Cutting a C₁₄H₁₄ hydrocarbon with one hexagon into fragments: lower bounds in the Hubbard model

The molecule is C₁₄H₁₄, with the SMILES C=CC(=C)C=Cc1ccc(C=C)cc1. Its 14 carbons, numbered in that order, have one π orbital each, and the 14 bonds are 1–2–3–4, 5–6–…–12, 13–14, 3–5, 7–14 and 10–13. The Hamiltonian is H = −t Σ hᵢⱼ + U Σ nᵢ↑nᵢ↓, where hᵢⱼ = Σσ (c†ᵢσ cⱼσ + h.c.) hops along a bond. Here t = 1 and U = 6, so energies are in units of t.

We bound E₀, the lowest energy of this finite lattice model with 14 π electrons, using interacting pieces of at most six atoms.

Bounds are rounded outwards (lower ones down, upper ones up, after a tiny safety margin that can shift even round values). Gaps and percentages come from the printed numbers.

From above, the best determinant found, which breaks spin symmetry with |n↑ − n↓| up to 0.95, gives −4.513 and a matrix-product state of bond dimension 200 gives E₀ ≤ −5.948, with a hopping energy of −11.0. For a lower bound, put xᵢ = nᵢ − 1 and qᵢ = xᵢ²/2. Since Σxᵢ = 0, the on-site terms equal 6Σqᵢ. If H is cut into pieces, E₀ is at least the sum of their lowest eigenvalues, each taken over all electron numbers N and spins S (Anderson's bound).

Start with the stars (an atom and its neighbours). A piece that lies inside a larger one is dropped. Each term is shared equally among those of the 11 pieces that contain it. Like pieces share a row.

piece | how many | N, S | energy ≥
−h₁₂ − (1/2)h₂₃ + 6q₁ + 3q₂ + 2q₃ | 1 | 3, 1/2 | −0.8765
−(1/2)(h₂₃ + h₃₅) − h₃₄ + 3q₂ + 2(q₃ + q₅) + 6q₄ | 1 | 4, 1 | −1.0834
−(1/2)(h₃₅ + h₅₆) + 2(q₃ + q₅ + q₆) | 1 | 3, 1/2 | −0.6181
−(1/2)(h₅₆ + h₆₇) + 2(q₅ + q₆) + (3/2)q₇ | 5 | 3, 1/2 | −0.6500
−(1/2)(h₆₇ + h₇₈ + h₇,₁₄) + 2(q₆ + q₈ + q₁₄) + (3/2)q₇ | 1 | 4, 1 | −0.8773
−(1/2)(h₉,₁₀ + h₁₀,₁₁ + h₁₀,₁₃) + 2(q₉ + q₁₃) + (3/2)q₁₀ + 3q₁₁ | 1 | 4, 1 | −0.8322
−(1/2)h₁₀,₁₁ − h₁₁,₁₂ + (3/2)q₁₀ + 3q₁₁ + 6q₁₂ | 1 | 3, 1/2 | −0.8901

So E₀ ≥ −0.8765 − 1.0834 − 0.6181 − 5×0.6500 − 0.8773 − 0.8322 − 0.8901 = −8.4276. The pieces' ground states disagree: ⟨h₃₅⟩ is 0.68 in {2, 3, 4, 5} but 1.05 in {3, 5, 6} (the symmetry-averaged trial state has 0.55), and ⟨q₁₀⟩ is 0.030 in {10, 11, 12} but 0.126 in {9, 10, 11, 13} (the trial state has 0.077). Moving a little of a term to the piece where it contributes the higher energy raises the sum.

The next table tunes the shares, then adds a free-electron piece that spans the whole graph (its minimum is −Σ|one-electron levels|), and then lets overlapping pieces trade terms Sᵢ·Sⱼ, xᵢxⱼ and longer hops that cancel in the sum. A linking piece is a bond that those rings miss, with its neighbours if that makes at most six.

pieces | how many | atoms in each | equal | tuned | free piece | trades | gap/hopping energy | seconds
bonds | 14 | 2 | −14.218 | −14.001 | −12.317 | −12.317 | 58% | 2.0
stars | 11 | 3–4 | −8.428 | −6.984 | −6.984 | −6.922 | 8.9% | 3.6
connected triples | 17 | 3 | −9.320 | −7.833 | −7.833 | −7.781 | 17% | 5.1
hexagons with linking pieces | 6 | 4–6 | −7.668 | −6.463 | −6.463 | −6.356 | 3.7% | 14
connected sets of four | 22 | 4 | −8.753 | −6.795 | −6.795 | −6.611 | 6.0% | 13
bonds with all their neighbours | 11 | 4–5 | −8.108 | −6.567 | −6.567 | −6.437 | 4.4% | 10

For the hexagons with linking pieces, the three steps remove 70%, 0% and 6% of the equal shares' gap.

Here is a whole certificate on the hexagons with linking pieces, with the shares from the column “tuned” rounded. A piece's slack is its mean in the trial state less its bound.

piece | copies | N, S | energy ≥ | slack
−h₁₂ − 0.75h₂₃ − 0.4h₃₄ − 0.25h₃₅ + 6q₁ + 6.05q₂ + 2.55q₃ + 2.3q₄ − 0.05q₅ | 1 | 5, 1/2 | −1.103 | 0.013
−0.25h₂₃ − 0.6h₃₄ − 0.75h₃₅ − 0.45h₅₆ − 0.05q₂ + 3.45q₃ + 3.7q₄ + 5.2q₅ + 0.2q₆ | 1 | 4, 0 or 6, 0 | −0.923 | 0.068
0.05(q₅ + q₆) | 1 | 2, 0 or 2, 1 | −0.001 | 0.007
−0.55h₅₆ − h₆₇ − 0.45(h₇₈ + h₇,₁₄) + 0.8q₅ + 5.75q₆ + 5.5q₇ + 0.4(q₈ + q₁₄) | 1 | 5, 1/2 | −1.105 | 0.184
−0.55(h₇₈ + h₇,₁₄) − (h₈₉ + h₁₃,₁₄) − 0.65(h₉,₁₀ + h₁₀,₁₃) + 0.5q₇ + 5.6(q₈ + q₁₄) + 5.8(q₉ + q₁₃) + 1.7q₁₀ | 1 | 6, 0 | −2.099 | 0.170
−0.35(h₉,₁₀ + h₁₀,₁₃) − (h₁₀,₁₁ + h₁₁,₁₂) + 0.2(q₉ + q₁₃) + 4.3q₁₀ + 6(q₁₁ + q₁₂) | 1 | 5, 1/2 | −1.252 | 0.092

So E₀ ≥ −1.103 − 0.923 − 0.001 − 1.105 − 2.099 − 1.252 = −6.483. The slacks add up to 0.534, which is this certificate's gap up to rounding, and 34% of that lies in the piece on {5, 6, 7, 8, 14}. The best entry in the table of all the cuts gives −6.356 ≤ E₀ ≤ −5.948.